Does a sum of classical squares stay positive?

(a) On the line, with [x, p] = i, let H be the Weyl-ordered operator with the symbol h = (x² + p² − 2)² + 2(x²)². Prove or refute the claim H ≥ 0, and enclose E₀, the infimum of ⟨H⟩.
(b) As in (a), with h = (3x² + p² − 2)² + 2(x²)².

Bounds are rounded outwards (lower ones down, upper ones up). Gaps and percentages come from the rounded numbers as printed.

(a) Expanded, h = 3x⁴ + 2x²p² + p⁴ − 4x² − 4p² + 4. Weyl ordering turns x²p² into px²p − 1/2. So H = p⁴ + 2px²p − 4p² + 3x⁴ − 4x² + 3.

H is real, so take ψ real. Products are reduced by parts: ∫fψψ′ = −½∫f′ψ², ∫fψ′ψ″ = −½∫f′ψ′² and ∫fψψ″ = ∫(½f″ψ² − fψ′²).

The squares
  ‖ψ″ − x²ψ + (81/40)ψ‖² = ⟨p⁴ + 2px²p − (81/20)p² + x⁴ − (81/20)x² + 3361/1600⟩
  2‖x²ψ − (1/8)ψ‖² = ⟨2x⁴ − (1/2)x² + 1/32⟩
  (1/20)‖ψ′ + (13/4)xψ‖² = ⟨(1/20)p² + (169/320)x² − 13/80⟩
  (7/320)‖xψ‖² = ⟨(7/320)x²⟩
add up to ⟨H − 1649/1600⟩, so E₀ ≥ 1649/1600 > 1.030.

Mixing xψ′ into the squares does better:
  ‖ψ″ + (69/40)x²ψ + (93/40)xψ′ + (29/20)ψ‖² = ⟨p⁴ + (3129/1600)px²p − (209/40)p² + (4761/1600)x⁴ − (11247/1600)x² + 349/160⟩
  (39/1600)‖x²ψ + (23/39)xψ′ − (14/13)ψ‖² = ⟨(529/62400)px²p + (39/1600)x⁴ − (153/1600)x² + 7/160⟩
  (7/195)‖xψ′ + (15/28)ψ‖² = ⟨(7/195)px²p − 1/112⟩
  (49/40)‖ψ′ + (78/49)xψ‖² = ⟨(49/40)p² + (1521/490)x² − 39/20⟩
  (41/1960)‖xψ‖² = ⟨(41/1960)x²⟩
These add up to ⟨H − 1531/560⟩, so E₀ ≥ 1531/560 > 2.733.

The state e^(−3x²/4) has ⟨p⁴⟩ = 27/16, ⟨px²p⟩ = 3/4, ⟨p²⟩ = 3/4, ⟨x⁴⟩ = 1/3 and ⟨x²⟩ = 1/3, so E₀ ≤ 27/16 + 3/2 − 3 + 1 − 4/3 + 3 = 137/48 < 2.855.

The state (1 − x²/6)e^(−7x²/12) has ⟨p⁴⟩ = 14651/8208, ⟨px²p⟩ = 179/228, ⟨p²⟩ = 539/684, ⟨x⁴⟩ = 39/133 and ⟨x²⟩ = 127/399, so E₀ ≤ 14651/8208 + 179/114 − 539/171 + 117/133 − 508/399 + 3 < 2.810.

So 2.733 ≤ E₀ ≤ 2.810, a gap of 2.8% of |E₀|. Numerically (uncertified) E₀ ≈ 2.7999. On the same scale the lower bounds 1.030 and 2.733 miss it by 63% and 2.4%, and the upper bounds 2.855 and 2.810 by 2.0% and 0.36%. The claim holds here. It can fail: the symbol x²p² gives px²p − 1/2, whose infimum is −1/4.

(b) Expanded, h = 11x⁴ + 6x²p² + p⁴ − 12x² − 4p² + 4. So H = p⁴ + 6px²p − 4p² + 11x⁴ − 12x² + 1.

The squares
  ‖ψ″ − 3x²ψ + 2ψ‖² = ⟨p⁴ + 6px²p − 4p² + 9x⁴ − 12x² − 2⟩
  2‖x²ψ‖² = ⟨2x⁴⟩
add up to ⟨H − 3⟩, so E₀ ≥ 3.

The state e^(−9x²/10) has ⟨p⁴⟩ = 243/100, ⟨px²p⟩ = 3/4, ⟨p²⟩ = 9/10, ⟨x⁴⟩ = 25/108 and ⟨x²⟩ = 5/18, so E₀ ≤ 243/100 + 9/2 − 18/5 + 275/108 − 10/3 + 1 = 4783/1350 < 3.543.

So 3.000 ≤ E₀ ≤ 3.543, a gap of 15% of |E₀|. Numerically (uncertified) E₀ ≈ 3.5303. On the same scale the lower bound misses it by 15%, and the upper by 0.36%. The claim holds here.